# Selected configuration interaction with a rigorous bound on everything left out: 6 electrons in 5 orbitals of Cu(CN)(CO)

Cu(CN)(CO), linear at the metal. Bond lengths in Å: Cu–C2 1.83; C2–N 1.17. We keep 6 electrons in 5 localized RHF/def2-SVP orbitals, and freeze the other 50. Filled in the mean field: 1 = sp(C4), 2 = σ(Cu–C2), 3 = π(C2–N). Empty: 4 = σ*(Cu–C2), 5 = π*(C2–N). The exchange integrals (pq|pq) listed below are rounded up, to keep the repulsion positive.

H = Σ h_pq E_pq + ½ Σ (pq|rs) (E_pq E_rs − δ_qr E_ps), where E_pq = a†_p↑ a_q↑ + a†_p↓ a_q↓. It is defined by these rounded integrals, in units of 5 millihartree, with h_pq = h_qp and (pq|rs) = (qp|rs) = (rs|pq). Any others are zero.
h11 = −423, h22 = −463, h33 = −388, h44 = −278, h55 = −330, h12 = −2, h14 = 9, h24 = 39, h35 = −38
(11|11) = 130, (11|22) = 40, (11|33) = 28, (11|44) = 63, (11|55) = 30, (22|22) = 120, (22|33) = 75, (22|44) = 68, (22|55) = 86, (33|33) = 103, (33|44) = 46, (33|55) = 103, (44|44) = 62, (44|55) = 51, (55|55) = 110
(12|12) = 1, (14|14) = 8, (23|23) = 5, (24|24) = 12, (25|25) = 10, (34|34) = 1, (35|35) = 30, (45|45) = 2
(11|14) = −20, (11|24) = 5, (11|35) = 4, (22|12) = −3, (22|14) = 4, (22|24) = −22, (22|35) = 22, (33|12) = −2, (33|14) = 2, (33|24) = −13, (33|35) = −9, (44|14) = −2, (44|24) = −4, (44|35) = 11, (55|12) = −2, (55|14) = 3, (55|24) = −17, (55|35) = −4
(12|24) = 1, (12|35) = −1, (14|24) = −1, (14|35) = 1, (23|25) = 6, (23|34) = −1, (23|45) = −2, (24|35) = −7, (25|34) = −2, (25|45) = −3, (34|45) = 1

Proved bounds are rounded outwards, and the gaps between them come from the printed numbers. Means, estimates and other approximate numbers below are rounded one at a time, so a list of them can miss its exact total in the last digit, and one that shows as zero may just be small.

Let E be the lowest energy of 6 electrons with total spin 0. Diagonalizing H among a few configurations gives an upper bound, and second-order perturbation theory estimates what the others add. The aim is to turn that estimate into a lower bound, without using any matrix element between two of the others. Write n1 = E_11, T12 = E_12 + E_21 and so on.

## A cheap bound that depends only on the occupations

Let δn = n − (2, 2, 2, 0, 0), and let X_pq be δn_p for p = q and T_pq for p < q. Let W = ½ Σ (pq|rs) X_pq X_rs, summed over p ≤ q and r ≤ s. Then H − W is a one-electron operator, which is h plus the mean field's Hartree potential, less its Hartree energy and the self-interaction ½ Σ (pr|rq) E_pq:
H − W = −1696 − 96.5 δn1 − 67 δn2 − 45.5 δn3 + 33.5 δn4 + 32 δn5 − 10 T12 − 8.5 T14 − 6 T24 − T35
Completing the square on each T in W leaves a screened repulsion between the δn alone. Rounded, with its diagonal lowered until an exact Cholesky factorization shows that W − W′ is a sum of squares, it is
W′ = 38 δn1² + 37 δn2² + 38 δn3² + 28 δn4² + 38 δn5² + 52 δn1 δn2 + 41 δn1 δn3 + 56 δn1 δn4 + 45 δn1 δn5 + 55 δn2 δn3 + 59 δn2 δn4 + 58 δn2 δn5 + 48 δn3 δn4 + 74 δn3 δn5 + 51 δn4 δn5
Squaring a_p ± a_q and its adjoint shows that ±T_pq is at most n_p + n_q, at most 4 − n_p − n_q, and so at most 2. Bound each T in H − W by the first of these if the mean field puts fewer than two electrons in p and q, by the second if it puts more, and otherwise by 2. Then H ≥ M, where
M = −1727 − 86.5 δn1 − 57 δn2 − 45.5 δn3 + 33.5 δn4 + 32 δn5 + W′

From here on, write the occupations in a row, and measure energies from that of the mean-field determinant 22200, which is −1635. M is −92 there, so it is a poor bound by itself. But it is positive for most occupations, and only two of the 45 ways to occupy the orbitals with this spin have M ≤ 0:
22200: −92, 22101: −12.5

## Completing the square on the coupling

Let P project on some chosen occupations, with all their spin couplings, and Q on the rest. Take an energy L below the M of all the rest, and let D = Q (M − L) Q and C = Q H P. Then
H − L = (D + C)† D⁻¹ (D + C) + Q (H − M) Q + [P (H − L) P − C† D⁻¹ C].
The first two terms are nonnegative, so E ≥ L whenever the small matrix in brackets is. That matrix is second-order perturbation theory, with M in its denominators in place of the true energies. In each round below, the matrix in brackets was checked to be positive in exact arithmetic, and the upper bound, which is the lowest eigenvalue of PHP rounded up, was checked too. We stop if the two bounds differ by less than 1 millihartree plus 12% of the upper bound's size. Start with P as the occupations just listed.

## Round 1

P has two states. The upper bound is −0.01, and the highest L that works is −14.62. The lowest eigenvector x of the matrix in brackets has its main weights of about 1.00 on 22200.
For the main occupations outside P, the table shows the length v of the part of Hx that has them, the mean energy H̄ of that part, and how much it lowers the energy of x in perturbation theory and in the bound. The table has up to ten of them, those for which its last column is largest.

| occupations | v | H̄ | M | v²/(H̄ − L) | v²/(M − L) |
| --- | --- | --- | --- | --- | --- |
| 22020 | 1.02 | 261.0 | 138 | 0.00 | 0.01 |
| 22002 | 30.07 | 165.0 | 71 | 5.03 | 10.56 |
| 21210 | 2.68 | 130.0 | 4.5 | 0.05 | 0.38 |
| 21111 | 12.51 | 228.0 | 84 | 0.65 | 1.59 |
| 21012 | 0.15 | 287.0 | 167.5 | 0.00 | 0.00 |
| 20220 | 12.00 | 282.0 | 113 | 0.49 | 1.13 |
| 20202 | 9.89 | 280.0 | 154 | 0.33 | 0.58 |
| 12111 | 2.02 | 277.5 | 116.5 | 0.01 | 0.03 |
| 11220 | 1.41 | 248.0 | 127.5 | 0.01 | 0.01 |
| 02220 | 8.00 | 382.0 | 188 | 0.16 | 0.32 |

Summed over everything outside P, with unrounded values, the energy of x is lowered by about 6.73 in perturbation theory and by 14.60 in the bound.
In the table, the difference is largest for 22002, so move that into P.

## Round 2

P has three states. The upper bound is −5.33, and the highest L that works is −9.09. The lowest eigenvector x of the matrix in brackets has its main weights of about 0.97 on 22200 and 0.03 on 22002.

| occupations | v | H̄ | M | v²/(H̄ − L) | v²/(M − L) |
| --- | --- | --- | --- | --- | --- |
| 21210 | 2.84 | 130.0 | 4.5 | 0.06 | 0.59 |
| 21111 | 10.65 | 223.4 | 84 | 0.49 | 1.22 |
| 21012 | 0.97 | 287.0 | 167.5 | 0.00 | 0.01 |
| 20220 | 11.84 | 282.0 | 113 | 0.48 | 1.15 |
| 20202 | 9.09 | 280.0 | 154 | 0.29 | 0.51 |
| 20022 | 1.95 | 431.0 | 276 | 0.01 | 0.01 |
| 12111 | 1.64 | 277.5 | 116.5 | 0.01 | 0.02 |
| 11220 | 1.40 | 248.0 | 127.5 | 0.01 | 0.01 |
| 02220 | 7.89 | 382.0 | 188 | 0.16 | 0.32 |
| 02022 | 1.30 | 557.0 | 347 | 0.00 | 0.00 |

Summed over everything outside P, with unrounded values, the energy of x is lowered by about 1.51 in perturbation theory and by 3.85 in the bound.
In the table, the difference is largest for 21210, 21111, 20220, 20202 and 02220, so move those into P.

## Round 3

P has nine states. The upper bound is −6.72, and the highest L that works is −6.88. The lowest eigenvector x of the matrix in brackets has its main weights of about 0.97 on 22200 and 0.03 on 22002.

Summed over everything outside P, with unrounded values, the energy of x is lowered by about 0.09 in perturbation theory and by 0.16 in the bound.
The two bounds are now close, so stop here.

## Result

So −1641.88 ≤ E ≤ −1641.72 is proved for this Hamiltonian. The window is 0.16 wide (about 0.80 millihartree), against the 6.72 by which the upper bound lies below the mean-field determinant. Diagonalizing in floating point gives E ≈ −1641.81, which isn't part of the proof.

# The same method for two C–H σ bonds of the molecule CC(=N)F with its C1–H7 bond stretched to 1.40 Å

The molecule C₂H₄FN (SMILES CC(=N)F, with its heavy atoms numbered from the left), with its C1–H7 bond stretched from 1.09 to 1.40 Å. Bond lengths in Å: C1–H6 1.08. We keep 4 electrons in 4 delocalized RHF/6-31G orbitals, named by their main parts, and freeze the other 28. Filled in the mean field: 1 = σ(C1–H6) + σ(C1–H7), 2 = σ(C1–H6) − σ(C1–H7). Empty: 3 = σ*(C1–H7), 4 = σ*(C1–H6). The exchange integrals (pq|pq) listed below are rounded up, to keep the repulsion positive.

H = Σ h_pq E_pq + ½ Σ (pq|rs) (E_pq E_rs − δ_qr E_ps), where E_pq = a†_p↑ a_q↑ + a†_p↓ a_q↓. It is defined by these rounded integrals, in units of 5 millihartree, with h_pq = h_qp and (pq|rs) = (qp|rs) = (rs|pq). Any others are zero.
h11 = −435, h22 = −368, h33 = −278, h44 = −247, h12 = −4, h13 = −27, h14 = −29, h23 = 31, h24 = −6, h34 = −5
(11|11) = 126, (11|22) = 89, (11|33) = 88, (11|44) = 119, (22|22) = 100, (22|33) = 103, (22|44) = 83, (33|33) = 117, (33|44) = 79, (44|44) = 127
(12|12) = 17, (13|13) = 10, (14|14) = 25, (23|23) = 27, (24|24) = 10, (34|34) = 5
(11|12) = 13, (11|13) = 12, (11|14) = 6, (11|23) = −16, (11|24) = −3, (11|34) = 6, (22|12) = −8, (22|13) = 3, (22|14) = 11, (22|23) = −1, (22|24) = 5, (22|34) = −3, (33|12) = −14, (33|13) = 5, (33|14) = 17, (33|23) = 4, (33|24) = 6, (33|34) = −2, (44|12) = 19, (44|13) = 8, (44|14) = −3, (44|23) = −20, (44|24) = −3, (44|34) = 4
(12|13) = −1, (12|14) = −7, (12|23) = −9, (12|24) = −2, (12|34) = 1, (13|14) = 6, (13|23) = −11, (13|24) = 1, (13|34) = 3, (14|23) = −5, (14|24) = 12, (14|34) = −1, (23|24) = −5, (24|34) = −4

Let E be the lowest energy of 4 electrons with total spin 0.

## A cheap bound that depends only on the occupations

Let δn = n − (2, 2, 0, 0), and let X_pq be δn_p for p = q and T_pq for p < q. Let W = ½ Σ (pq|rs) X_pq X_rs, summed over p ≤ q and r ≤ s. Then H − W is a one-electron operator, which is h plus the mean field's Hartree potential, less its Hartree energy and the self-interaction ½ Σ (pr|rq) E_pq:
H − W = −1130 − 94 δn1 − 67 δn2 + 24.5 δn3 + 73.5 δn4 + 3 T12 − 0.5 T13 + 3 T14 − 2 T23 + 0.5 T24 − 0.5 T34
Completing the square on each T in W leaves a screened repulsion between the δn alone. Rounded, with its diagonal lowered until an exact Cholesky factorization shows that W − W′ is a sum of squares, it is
W′ = 43.5 δn1² + 44.5 δn2² + 46.5 δn3² + 47.5 δn4² + 88 δn1 δn2 + 86 δn1 δn3 + 90 δn1 δn4 + 89 δn2 δn3 + 88 δn2 δn4 + 89 δn3 δn4
Squaring a_p ± a_q and its adjoint shows that ±T_pq is at most n_p + n_q, at most 4 − n_p − n_q, and so at most 2. Bound each T in H − W by the first of these if the mean field puts fewer than two electrons in p and q, by the second if it puts more, and otherwise by 2. Then H ≥ M, where
M = −1142 − 91 δn1 − 64 δn2 + 24 δn3 + 73 δn4 + W′

From here on, write the occupations in a row, and measure energies from that of the mean-field determinant 2200, which is −1058. M is −84 there, so it is a poor bound by itself. But it is positive for most occupations, and only one of the 19 ways to occupy the orbitals with this spin has M ≤ 0:
2200: −84

## Completing the square on the coupling

In each round below, the matrix in brackets was checked to be positive in exact arithmetic, and the upper bound, which is the lowest eigenvalue of PHP rounded up, was checked too. Start with P as the occupations just listed.

## Round 1

P has one state. The upper bound is 0.00, and the highest L that works is −14.09. The lowest eigenvector x of the matrix in brackets has its main weights of about 1.00 on 2200.

| occupations | v | H̄ | M | v²/(H̄ − L) | v²/(M − L) |
| --- | --- | --- | --- | --- | --- |
| 2110 | 1.41 | 125.0 | 6 | 0.01 | 0.10 |
| 2020 | 27.00 | 207.0 | 100 | 3.30 | 6.39 |
| 2011 | 7.07 | 252.0 | 148 | 0.19 | 0.31 |
| 2002 | 10.00 | 373.0 | 206 | 0.26 | 0.45 |
| 1120 | 15.56 | 267.0 | 131 | 0.86 | 1.67 |
| 1111 | 11.14 | 320.0 | 174 | 0.37 | 0.66 |
| 1102 | 16.97 | 363.0 | 227 | 0.76 | 1.19 |
| 0220 | 10.00 | 341.0 | 162 | 0.28 | 0.57 |
| 0211 | 8.49 | 316.0 | 200 | 0.22 | 0.34 |
| 0202 | 25.00 | 367.0 | 248 | 1.64 | 2.38 |

Summed over everything outside P, with unrounded values, the energy of x is lowered by about 7.90 in perturbation theory and by 14.08 in the bound.
In the table, the difference is largest for 2020, 1120 and 0202, so move those into P.

## Round 2

P has four states. The upper bound is −6.15, and the highest L that works is −9.74. The lowest eigenvector x of the matrix in brackets has its main weights of about 0.98 on 2200 and 0.02 on 2020.

| occupations | v | H̄ | M | v²/(H̄ − L) | v²/(M − L) |
| --- | --- | --- | --- | --- | --- |
| 2110 | 1.38 | 125.0 | 6 | 0.01 | 0.12 |
| 2011 | 6.88 | 252.0 | 148 | 0.18 | 0.30 |
| 2002 | 8.11 | 373.0 | 206 | 0.17 | 0.30 |
| 1201 | 2.17 | 201.0 | 81 | 0.02 | 0.05 |
| 1111 | 8.31 | 320.1 | 174 | 0.21 | 0.38 |
| 1102 | 18.44 | 363.0 | 227 | 0.91 | 1.44 |
| 1021 | 1.13 | 400.0 | 271 | 0.00 | 0.00 |
| 0220 | 10.12 | 341.0 | 162 | 0.29 | 0.60 |
| 0211 | 8.12 | 316.0 | 200 | 0.20 | 0.31 |
| 0022 | 6.01 | 558.0 | 444 | 0.06 | 0.08 |

Summed over everything outside P, with unrounded values, the energy of x is lowered by about 2.07 in perturbation theory and by 3.59 in the bound.
In the table, the difference is largest for 2110, 2011, 2002, 1111, 1102, 0220 and 0211, so move those into P.

## Round 3

P has twelve states. The upper bound is −8.21, and the highest L that works is −8.41. The lowest eigenvector x of the matrix in brackets has its main weights of about 0.97 on 2200 and 0.02 on 2020.

Summed over everything outside P, with unrounded values, the energy of x is lowered by about 0.14 in perturbation theory and by 0.19 in the bound.
The two bounds are now close, so stop here.

## Result

So −1066.41 ≤ E ≤ −1066.21 is proved for this Hamiltonian. The window is 0.20 wide (about 1.0 millihartree), against the 8.21 by which the upper bound lies below the mean-field determinant. Diagonalizing in floating point gives E ≈ −1066.35, which isn't part of the proof.

# The same method for one N–Cl σ bond and one lone pair of chloramine

Chloramine (ClH₂N, SMILES NCl). Bond lengths in Å: N–Cl 1.75. We keep 4 electrons in 5 localized RHF/6-31G orbitals, and freeze the other 22. Filled in the mean field: 1 = σ(N–Cl), 2 = p(Cl). Empty: 3 = σ*(N–Cl), 4 = outer p(Cl), 5 = outer p′(Cl). Outer orbitals lie beyond the valence shells. The exchange integrals (pq|pq) listed below are rounded up, to keep the repulsion positive.

H = Σ h_pq E_pq + ½ Σ (pq|rs) (E_pq E_rs − δ_qr E_ps), where E_pq = a†_p↑ a_q↑ + a†_p↓ a_q↓. It is defined by these rounded integrals, in millihartree, with h_pq = h_qp and (pq|rs) = (qp|rs) = (rs|pq). Any others are zero.
h11 = −2144, h22 = −1808, h33 = −1475, h44 = −769, h55 = −721, h12 = −1, h13 = 139, h14 = −3, h15 = 172, h23 = 3, h24 = 256, h25 = 4, h34 = 10, h35 = −131, h45 = 3
(11|11) = 587, (11|22) = 411, (11|33) = 545, (11|44) = 332, (11|55) = 338, (22|22) = 535, (22|33) = 394, (22|44) = 412, (22|55) = 357, (33|33) = 553, (33|44) = 323, (33|55) = 326, (44|44) = 355, (44|55) = 309, (55|55) = 327
(12|12) = 23, (13|13) = 160, (14|14) = 7, (15|15) = 33, (23|23) = 19, (24|24) = 73, (25|25) = 12, (34|34) = 9, (35|35) = 35, (45|45) = 21
(11|12) = 1, (11|13) = 38, (11|14) = 1, (11|15) = −68, (11|23) = −1, (11|24) = −75, (11|25) = −3, (11|34) = −2, (11|35) = 75, (11|45) = −2, (22|12) = 2, (22|13) = −98, (22|14) = 1, (22|15) = −52, (22|23) = −1, (22|24) = −113, (22|34) = −2, (22|35) = 56, (33|12) = 1, (33|13) = 66, (33|14) = 1, (33|15) = −54, (33|24) = −72, (33|25) = −2, (33|34) = −1, (33|35) = 62, (33|45) = −1, (44|13) = −63, (44|14) = 1, (44|15) = −31, (44|24) = −61, (44|34) = −2, (44|35) = 34, (44|45) = −1, (55|12) = 1, (55|13) = −60, (55|14) = 1, (55|15) = −28, (55|23) = −1, (55|24) = −45, (55|34) = −1, (55|35) = 25
(12|14) = −7, (12|15) = −1, (12|23) = −19, (12|24) = −1, (12|25) = 1, (12|34) = 10, (12|45) = 14, (13|14) = −1, (13|15) = 28, (13|23) = 1, (13|24) = 42, (13|34) = 2, (13|35) = −22, (14|15) = −1, (14|23) = 8, (14|24) = −1, (14|25) = 5, (14|34) = −6, (14|35) = 1, (14|45) = −2, (15|23) = 1, (15|24) = 31, (15|34) = 1, (15|35) = −31, (23|24) = 1, (23|34) = −9, (23|35) = −1, (23|45) = −13, (24|34) = 1, (24|35) = −33, (25|34) = −4, (25|35) = −1, (25|45) = 7, (34|35) = −1, (34|45) = 4, (35|45) = −1

Let E be the lowest energy of 4 electrons with total spin 0.

## A cheap bound that depends only on the occupations

Let δn = n − (2, 2, 0, 0, 0), and let X_pq be δn_p for p = q and T_pq for p < q. Let W = ½ Σ (pq|rs) X_pq X_rs, summed over p ≤ q and r ≤ s. Then H − W is a one-electron operator, which is h plus the mean field's Hartree potential, less its Hartree energy and the self-interaction ½ Σ (pr|rq) E_pq:
H − W = −5488 − 553 δn1 − 247 δn2 + 15 δn3 + 486.5 δn4 + 455 δn5 + 3.5 T12 − 5 T13 − 0.5 T14 − 8.5 T15 − 0.5 T23 − 28.5 T24 − T25 + 4 T34 + 71.5 T35 + 0.5 T45
Completing the square on each T in W leaves a screened repulsion between the δn alone. Rounded, with its diagonal lowered until an exact Cholesky factorization shows that W − W′ is a sum of squares, it is
W′ = 179.5 δn1² + 173 δn2² + 169.5 δn3² + 147 δn4² + 143.5 δn5² + 306 δn1 δn2 + 331 δn1 δn3 + 275 δn1 δn4 + 300 δn1 δn5 + 302 δn2 δn3 + 307 δn2 δn4 + 280 δn2 δn5 + 276 δn3 δn4 + 300 δn3 δn5 + 265 δn4 δn5
Squaring a_p ± a_q and its adjoint shows that ±T_pq is at most n_p + n_q, at most 4 − n_p − n_q, and so at most 2. Bound each T in H − W by the first of these if the mean field puts fewer than two electrons in p and q, by the second if it puts more, and otherwise by 2. Then H ≥ M, where
M = −5576 − 549.5 δn1 − 243.5 δn2 − 60.5 δn3 + 482 δn4 + 383 δn5 + W′

From here on, write the occupations in a row, and measure energies from that of the mean-field determinant 22000, which is −5184. M is −392 there, so it is a poor bound by itself. But it is positive for most occupations, and only two of the 45 ways to occupy the orbitals with this spin have M ≤ 0:
22000: −392, 21100: −168.5

## Completing the square on the coupling

In each round below, the matrix in brackets was checked to be positive in exact arithmetic, and the upper bound, which is the lowest eigenvalue of PHP rounded up, was checked too. Start with P as the occupations just listed.

## Round 1

P has two states. The upper bound is 0.0, and the highest L that works is −53.7. The lowest eigenvector x of the matrix in brackets has its main weights of about 1.00 on 22000.

| occupations | v | H̄ | M | v²/(H̄ − L) | v²/(M − L) |
| --- | --- | --- | --- | --- | --- |
| 20200 | 19.0 | 946 | 136 | 0.4 | 1.9 |
| 20020 | 73.0 | 1614 | 1111 | 3.2 | 4.6 |
| 20002 | 12.0 | 1654 | 1007 | 0.1 | 0.1 |
| 11200 | 2.1 | 968 | 350.5 | 0.0 | 0.0 |
| 11110 | 77.3 | 1598 | 858.5 | 3.6 | 6.6 |
| 11011 | 57.7 | 1979 | 1318 | 1.6 | 2.4 |
| 02200 | 160.0 | 1244 | 658 | 19.7 | 36.0 |
| 02101 | 39.6 | 1739 | 1098.5 | 0.9 | 1.4 |
| 02020 | 7.0 | 2422 | 1877 | 0.0 | 0.0 |
| 02002 | 33.0 | 2392 | 1565 | 0.4 | 0.7 |

Summed over everything outside P, with unrounded values, the energy of x is lowered by about 30.0 in perturbation theory and by 53.6 in the bound.
In the table, the difference is largest for 02200, so move that into P.

## Round 2

P has three states. The upper bound is −20.2, and the highest L that works is −35.8. The lowest eigenvector x of the matrix in brackets has its main weights of about 0.99 on 22000.

| occupations | v | H̄ | M | v²/(H̄ − L) | v²/(M − L) |
| --- | --- | --- | --- | --- | --- |
| 20200 | 16.2 | 946 | 136 | 0.3 | 1.5 |
| 20020 | 72.5 | 1614 | 1111 | 3.2 | 4.6 |
| 20002 | 11.9 | 1654 | 1007 | 0.1 | 0.1 |
| 12100 | 4.7 | 757 | 115 | 0.0 | 0.1 |
| 11110 | 68.6 | 1590 | 858.5 | 2.9 | 5.3 |
| 11011 | 57.3 | 1979 | 1318 | 1.6 | 2.4 |
| 02101 | 32.1 | 1739 | 1098.5 | 0.6 | 0.9 |
| 02002 | 28.6 | 2392 | 1565 | 0.3 | 0.5 |
| 01111 | 7.4 | 2611 | 1858 | 0.0 | 0.0 |
| 00220 | 8.6 | 2878 | 2181 | 0.0 | 0.0 |

Summed over everything outside P, with unrounded values, the energy of x is lowered by about 9.1 in perturbation theory and by 15.6 in the bound.
In the table, the difference is largest for 20200, 20020, 11110 and 11011, so move those into P.

## Round 3

P has nine states. The upper bound is −27.7, and the highest L that works is −29.7. The lowest eigenvector x of the matrix in brackets has its main weights of about 0.98 on 22000.

Summed over everything outside P, with unrounded values, the energy of x is lowered by about 1.2 in perturbation theory and by 1.9 in the bound.
The two bounds are now close, so stop here.

## Result

So −5213.7 ≤ E ≤ −5211.7 is proved for this Hamiltonian. The window is 2.0 millihartree wide, against the 27.7 by which the upper bound lies below the mean-field determinant. Diagonalizing in floating point gives E ≈ −5212.9, which isn't part of the proof.

# The same method for 5 electrons in 6 orbitals of SH at 2.15 Å

SH, with its nuclei 2.15 Å apart along z. We keep 5 electrons in 6 localized ROHF/cc-pVTZ orbitals of the doublet, and freeze the other 12. Filled in the mean field: 1 = σ(S–H), 2 = px(S). Half filled: 3 = py(S). Empty: 4 = σ*(S–H), 5 = outer px(S), 6 = outer σ(S–H). Outer orbitals lie beyond the valence shells. The exchange integrals (pq|pq) listed below are rounded up, to keep the repulsion positive.

H = Σ h_pq E_pq + ½ Σ (pq|rs) (E_pq E_rs − δ_qr E_ps), where E_pq = a†_p↑ a_q↑ + a†_p↓ a_q↓. It is defined by these rounded integrals, in millihartree, with h_pq = h_qp and (pq|rs) = (qp|rs) = (rs|pq). Any others are zero.
h11 = −1847, h22 = −1915, h33 = −1931, h44 = −1630, h55 = −1046, h66 = −1171, h14 = −244, h16 = −212, h25 = −281, h46 = −101
(11|11) = 434, (11|22) = 328, (11|33) = 330, (11|44) = 427, (11|55) = 280, (11|66) = 335, (22|22) = 468, (22|33) = 423, (22|44) = 326, (22|55) = 365, (22|66) = 367, (33|33) = 484, (33|44) = 329, (33|55) = 340, (33|66) = 351, (44|44) = 455, (44|55) = 278, (44|66) = 326, (55|55) = 315, (55|66) = 302, (66|66) = 345
(12|12) = 15, (13|13) = 15, (14|14) = 148, (15|15) = 7, (16|16) = 48, (23|23) = 26, (24|24) = 15, (25|25) = 64, (26|26) = 43, (34|34) = 15, (35|35) = 10, (36|36) = 9, (45|45) = 6, (46|46) = 33, (56|56) = 15
(11|14) = −30, (11|16) = 78, (11|25) = 47, (11|46) = 28, (22|14) = 97, (22|16) = 41, (22|25) = 98, (22|46) = 18, (33|14) = 100, (33|16) = 47, (33|25) = 93, (33|46) = 24, (44|14) = −56, (44|16) = 65, (44|25) = 53, (44|46) = 16, (55|14) = 60, (55|16) = 28, (55|25) = 56, (55|46) = 12, (66|14) = 64, (66|16) = 51, (66|25) = 61, (66|46) = 23
(12|24) = 14, (12|26) = −6, (12|45) = 6, (12|56) = 6, (13|34) = 14, (13|36) = 3, (14|16) = 9, (14|25) = 40, (14|46) = 21, (15|24) = 3, (15|26) = 4, (15|45) = 2, (15|56) = −3, (16|25) = 20, (16|46) = 27, (23|35) = 10, (24|26) = −6, (24|45) = 6, (24|56) = 4, (25|46) = 14, (26|45) = −2, (26|56) = 5, (34|36) = 3

Let E be the lowest energy of 5 electrons with total spin 1/2.

## A cheap bound that depends only on the occupations

Let δn = n − (2, 2, 1, 0, 0, 0), and let X_pq be δn_p for p = q and T_pq for p < q. Let W = ½ Σ (pq|rs) X_pq X_rs, summed over p ≤ q and r ≤ s. Then H − W is a one-electron operator, which is h plus the mean field's Hartree potential, less its Hartree energy and the self-interaction ½ Σ (pr|rq) E_pq:
H − W = −6168.5 − 326.5 δn1 − 215.5 δn2 − 220.5 δn3 − 131 δn4 + 375.5 δn5 + 337.5 δn6 + 4.5 T14 + T16 + 14.5 T25 − 7.5 T46
Completing the square on each T in W leaves a screened repulsion between the δn alone. Rounded, with its diagonal lowered until an exact Cholesky factorization shows that W − W′ is a sum of squares, it is
W′ = 136 δn1² + 146 δn2² + 158.5 δn3² + 143 δn4² + 126 δn5² + 123.5 δn6² + 248 δn1 δn2 + 246 δn1 δn3 + 269 δn1 δn4 + 229 δn1 δn5 + 247 δn1 δn6 + 254 δn2 δn3 + 248 δn2 δn4 + 262 δn2 δn5 + 248 δn2 δn6 + 253 δn3 δn4 + 239 δn3 δn5 + 231 δn3 δn6 + 231 δn4 δn5 + 250 δn4 δn6 + 228 δn5 δn6
Squaring a_p ± a_q and its adjoint shows that ±T_pq is at most n_p + n_q, at most 4 − n_p − n_q, and so at most 2. Bound each T in H − W by the first of these if the mean field puts fewer than two electrons in p and q, by the second if it puts more, and otherwise by 2. Then H ≥ M, where
M = −6208.5 − 326.5 δn1 − 215.5 δn2 − 220.5 δn3 − 138.5 δn4 + 375.5 δn5 + 330 δn6 + W′

From here on, write the occupations in a row, and measure energies from that of the mean-field determinant 221000, which is −5806. M is −402.5 there, so it is a poor bound by itself. But it is positive for most occupations, and only 13 of the 126 ways to occupy the orbitals with this spin have M ≤ 0:
221000: −402.5, 220100: −272, 212000: −357, 211100: −284.5, 210200: −115, 202100: −196, 201200: −84.5, 122000: −248, 121100: −204.5, 120200: −64, 112100: −152, 111200: −69.5, 022100: −40

## Completing the square on the coupling

In each round below, the matrix in brackets was checked to be positive in exact arithmetic, and the upper bound, which is the lowest eigenvalue of PHP rounded up, was checked too. Start with P as the occupations just listed.

## Round 1

P has 17 states. The upper bound is −3.6, and the highest L that works is −156.5. The lowest eigenvector x of the matrix in brackets has its main weights of about 0.98 on 221000 and 0.02 on 121100.

| occupations | v | H̄ | M | v²/(H̄ − L) | v²/(M − L) |
| --- | --- | --- | --- | --- | --- |
| 211010 | 14.3 | 602 | 198.5 | 0.3 | 0.6 |
| 201101 | 8.7 | 815 | 328.5 | 0.1 | 0.2 |
| 201020 | 63.2 | 1259 | 819.5 | 2.8 | 4.1 |
| 201002 | 42.4 | 1200 | 774.5 | 1.3 | 1.9 |
| 111110 | 76.2 | 1018 | 398.5 | 4.9 | 10.5 |
| 111011 | 35.1 | 1347 | 866.5 | 0.8 | 1.2 |
| 101120 | 9.7 | 1392 | 1021.5 | 0.1 | 0.1 |
| 021200 | 151.0 | 445 | 13.5 | 37.9 | 134.1 |
| 021101 | 13.3 | 885 | 470.5 | 0.2 | 0.3 |
| 021002 | 45.0 | 1411 | 960.5 | 1.3 | 1.8 |

Summed over everything outside P, with unrounded values, the energy of x is lowered by about 49.8 in perturbation theory and by 154.9 in the bound.
In the table, the difference is largest for 021200, so move that into P.

## Round 2

P has 18 states. The upper bound is −48.5, and the highest L that works is −122.9. The lowest eigenvector x of the matrix in brackets has its main weights of about 0.98 on 212000 and 0.02 on 112100.
So L is now limited by a state that is unlike the mean field. What lowers it most is its coupling to 012200, whose M is 195.9 above L.

| occupations | v | H̄ | M | v²/(H̄ − L) | v²/(M − L) |
| --- | --- | --- | --- | --- | --- |
| 220010 | 9.8 | 639 | 239 | 0.1 | 0.3 |
| 210101 | 4.6 | 818 | 320 | 0.0 | 0.0 |
| 210020 | 9.8 | 1267 | 845 | 0.1 | 0.1 |
| 210002 | 8.7 | 1210 | 788 | 0.1 | 0.1 |
| 202010 | 15.1 | 635 | 259 | 0.3 | 0.6 |
| 102110 | 53.7 | 988 | 466 | 2.6 | 4.9 |
| 102011 | 24.7 | 1327 | 912 | 0.4 | 0.6 |
| 012200 | 150.7 | 451 | 73 | 39.6 | 115.9 |
| 012101 | 12.4 | 871 | 508 | 0.2 | 0.2 |
| 012002 | 45.1 | 1413 | 976 | 1.3 | 1.9 |

Summed over everything outside P, with unrounded values, the energy of x is lowered by about 44.7 in perturbation theory and by 124.6 in the bound.
In the table, the difference is largest for 012200, so move that into P.

## Round 3

P has 19 states. The upper bound is −48.5, and the highest L that works is −69.4. The lowest eigenvector x of the matrix in brackets has its main weights of about 0.03 on 220100, 0.89 on 202100, 0.05 on 122000 and 0.02 on 022100.
So L is now limited by a state that is unlike the mean field. What lowers it most is its coupling to 102200, whose M is 95.4 above L.

| occupations | v | H̄ | M | v²/(H̄ − L) | v²/(M − L) |
| --- | --- | --- | --- | --- | --- |
| 210110 | 16.2 | 878 | 327 | 0.3 | 0.7 |
| 202001 | 7.1 | 602 | 231 | 0.1 | 0.2 |
| 120002 | 10.5 | 1245 | 883 | 0.1 | 0.1 |
| 102200 | 144.0 | 413 | 26 | 43.0 | 217.4 |
| 102101 | 31.2 | 773 | 439 | 1.2 | 1.9 |
| 102020 | 13.0 | 1342 | 982 | 0.1 | 0.2 |
| 102002 | 15.4 | 1237 | 885 | 0.2 | 0.2 |
| 020102 | 12.4 | 1455 | 1083 | 0.1 | 0.1 |
| 002201 | 9.3 | 1050 | 667 | 0.1 | 0.1 |
| 002102 | 39.3 | 1449 | 1099 | 1.0 | 1.3 |

Summed over everything outside P, with unrounded values, the energy of x is lowered by about 46.3 in perturbation theory and by 222.7 in the bound.
In the table, the difference is largest for 102200, so move that into P.

## Round 4

P has 20 states. The upper bound is −48.5, and the highest L that works is −65.9. The lowest eigenvector x of the matrix in brackets has its main weights of about 0.90 on 221000, 0.02 on 121100 and 0.07 on 021200.

Summed over everything outside P, with unrounded values, the energy of x is lowered by about 9.9 in perturbation theory and by 17.5 in the bound.
More rounds would narrow the window further, at the cost of a larger matrix. But we allow only four rounds, or five if the fourth is limited by a state that is unlike the mean field.

## Result

So −5871.9 ≤ E ≤ −5854.5 is proved for this Hamiltonian. The window is 17.4 millihartree wide, against the 48.5 by which the upper bound lies below the mean-field determinant. Diagonalizing in floating point gives E ≈ −5864.5, which isn't part of the proof.